Density-matrix conditions for a seven-site cluster with 16 bonds in the Hubbard model

The seven sites have one orbital each, and the 16 bonds are 1–2–…–7, 1–4, 1–6, 1–7, 2–6, 2–7, 3–6, 3–7, 4–6, 4–7 and 5–7. The Hamiltonian is H = −t Σ hᵢⱼ + U Σ nᵢ↑nᵢ↓, where hᵢⱼ = Σσ (c†ᵢσ cⱼσ + h.c.) hops along a bond. Here t = 1 and U = 12, so energies are in units of t.

We bound E₀, the lowest energy of this finite lattice model with seven electrons and any spin, by minimizing ⟨H⟩ under conditions that every two-electron density matrix obeys. The dual solutions are verified in interval arithmetic.

Bounds are rounded outwards (lower ones down, upper ones up, after a tiny safety margin that can shift even round values). Gaps, gains and their percentages come from the printed numbers.

The one-electron levels are −4.743, −0.671, 0, 0.502, 1, 1.680 and 2.232, so seven free electrons leave an open shell, with one in the orbital at 0.502. The best determinant found gives E₀ ≤ −1.810 and a Lanczos vector of spin 1/2 over 1225 determinants gives E₀ ≤ −2.188, a correlation energy of 0.378.

Averaged over spin rotations and the four permutations of the sites that preserve H, the one- and two-electron density matrices have 287 distinct entries, which fix ⟨H⟩ and are tied by ⟨Σnᵢ⟩ = 7 and ⟨c†c(Σnᵢ − 7)⟩ = 0. Condition D asks for ⟨A†A⟩ ≥ 0 for every combination A of products cc, which gives blocks of 28 singlet and 21 triplet pairs. Alone, it lets all 21 electron pairs take the ground state of two electrons with the one-body terms divided by 6. That energy is at least −1.3286 for a singlet and −0.9024 for a triplet, so E₀ ≥ 21×(−1.3286) = −27.9006. This puts 6.17 electrons in one orbital.

Q does the same for c†c†, and G for c†c less a constant, with 49 charge and 49 spin operators. T1 and T2 ask for ⟨A†A + AA†⟩ ≥ 0 with A made of ccc or of c†cc, in which three-electron terms cancel; T2 has 343 spin-½ and 147 spin-3/2 operators. Symmetry splits the blocks further.

conditions | largest block | seconds | E₀ ≥ | gap/correlation energy
DQ | 17 | 0.06 | −4.177 | 526%
DG | 27 | 0.1 | −3.121 | 247%
DQG | 27 | 0.1 | −2.966 | 206%
DQG + T1 | 50 | 0.3 | −2.619 | 114%
DQG + T2 terms within a bond | 50 | 0.3 | −2.738 | 146%
DQG + T2 terms on any two sites | 71 | 0.4 | −2.424 | 62%
DQG + T1 + T2 | 155 | 1.8 | −2.330 | 38%
DQG at Sᶻ = ½, without the spin average | 53 | 0.8 | −2.815 | 166%

The optima found violate the missing conditions by these lowest eigenvalues, for A with a unit vector of coefficients over distinct products of spin orbitals.

optimum | Q (singlet, triplet) | G (charge, spin) | T1 (spin ½, 3/2) | T2 (spin ½, 3/2)
D | −2.2, −2.2 | −2.3, −15 | −2.3, −2.3 | −15, −15
DQ | imposed | −0.56, −0.74 | −0.25, −0.21 | −0.83, −0.87
DG | −0.066, ≥ 0 | imposed | −0.15, −0.051 | −0.19, −0.13
DQG | imposed | imposed | −0.14, −0.058 | −0.19, −0.13
DQG + T1 | imposed | imposed | imposed | −0.054, −0.070

A most violated T2 operator at the DQG optimum has 1%, 67% and 32% of its weight on one, two and three sites. Of the 0.636 that T1 and T2 gain together, T1 alone brings 55% and T2 within bonds 36%. Taking one block out of DQG lowers its unrounded bound by 0.397 for G's spin block, 0.183 for D's singlets, 0.156 for Q's singlets and 0.044 for G's charge block, and by under 0.001 for D's triplets or Q's triplets. Some of the uncertified optimal moments compare with the symmetry-averaged trial state's as follows.

moment | DQ | DQG | all five | trial state
⟨n₁⟩ | 1.002 | 0.998 | 0.991 | 0.986
⟨n₂⟩ | 1.001 | 1.000 | 0.998 | 1.005
⟨n₄⟩ | 0.998 | 1.000 | 1.004 | 1.011
⟨n₅⟩ | 1.002 | 1.000 | 0.993 | 0.990
⟨n₆⟩ | 0.998 | 1.002 | 1.011 | 1.011
⟨n₁↑n₁↓⟩ | 0.023 | 0.023 | 0.020 | 0.018
⟨n₂↑n₂↓⟩ | 0.026 | 0.027 | 0.022 | 0.018
⟨n₄↑n₄↓⟩ | 0.024 | 0.028 | 0.027 | 0.025
⟨n₅↑n₅↓⟩ | 0.024 | 0.025 | 0.019 | 0.016
⟨n₆↑n₆↓⟩ | 0.025 | 0.027 | 0.031 | 0.029
⟨h₁₂⟩ | 0.535 | 0.386 | 0.326 | 0.278
⟨h₁₄⟩ | 0.276 | 0.357 | 0.374 | 0.346
⟨h₁₆⟩ | 0.351 | 0.301 | 0.275 | 0.336
⟨h₂₆⟩ | 0.421 | 0.327 | 0.250 | 0.129
⟨h₄₅⟩ | 0.642 | 0.417 | 0.330 | 0.265
⟨S₁·S₂⟩ | −0.461 | −0.187 | −0.256 | −0.208
⟨S₁·S₄⟩ | −0.040 | −0.210 | −0.359 | −0.353
⟨S₁·S₆⟩ | −0.258 | −0.127 | −0.216 | −0.348
⟨S₂·S₆⟩ | −0.266 | −0.096 | −0.143 | 0.047
natural occupation 3 | 1.146 | 1.056 | 1.014 | 1.008
natural occupation 4 | 0.947 | 0.961 | 1.003 | 1.000
natural occupation 5 | 0.819 | 0.949 | 0.991 | 1.000

As U varies, the first three rungs give these lower bounds.

U | best determinant | trial spin | E₀ ≤ | DQ | DG | DQG | last gap/correlation energy
−4 | −18.603 | 1/2 | −19.216 | −84.001 | −20.441 | −20.298 | 177%
1 | −8.406 | 1/2 | −8.472 | −8.657 | −8.540 | −8.515 | 65%
2 | −6.589 | 1/2 | −6.833 | −7.560 | −7.234 | −7.133 | 123%
4 | −4.437 | 1/2 | −4.914 | −6.374 | −5.753 | −5.611 | 146%
8 | −2.637 | 1/2 | −3.062 | −5.011 | −4.066 | −3.905 | 198%
16 | −1.368 | 1/2 | −1.705 | −3.597 | −2.519 | −2.376 | 199%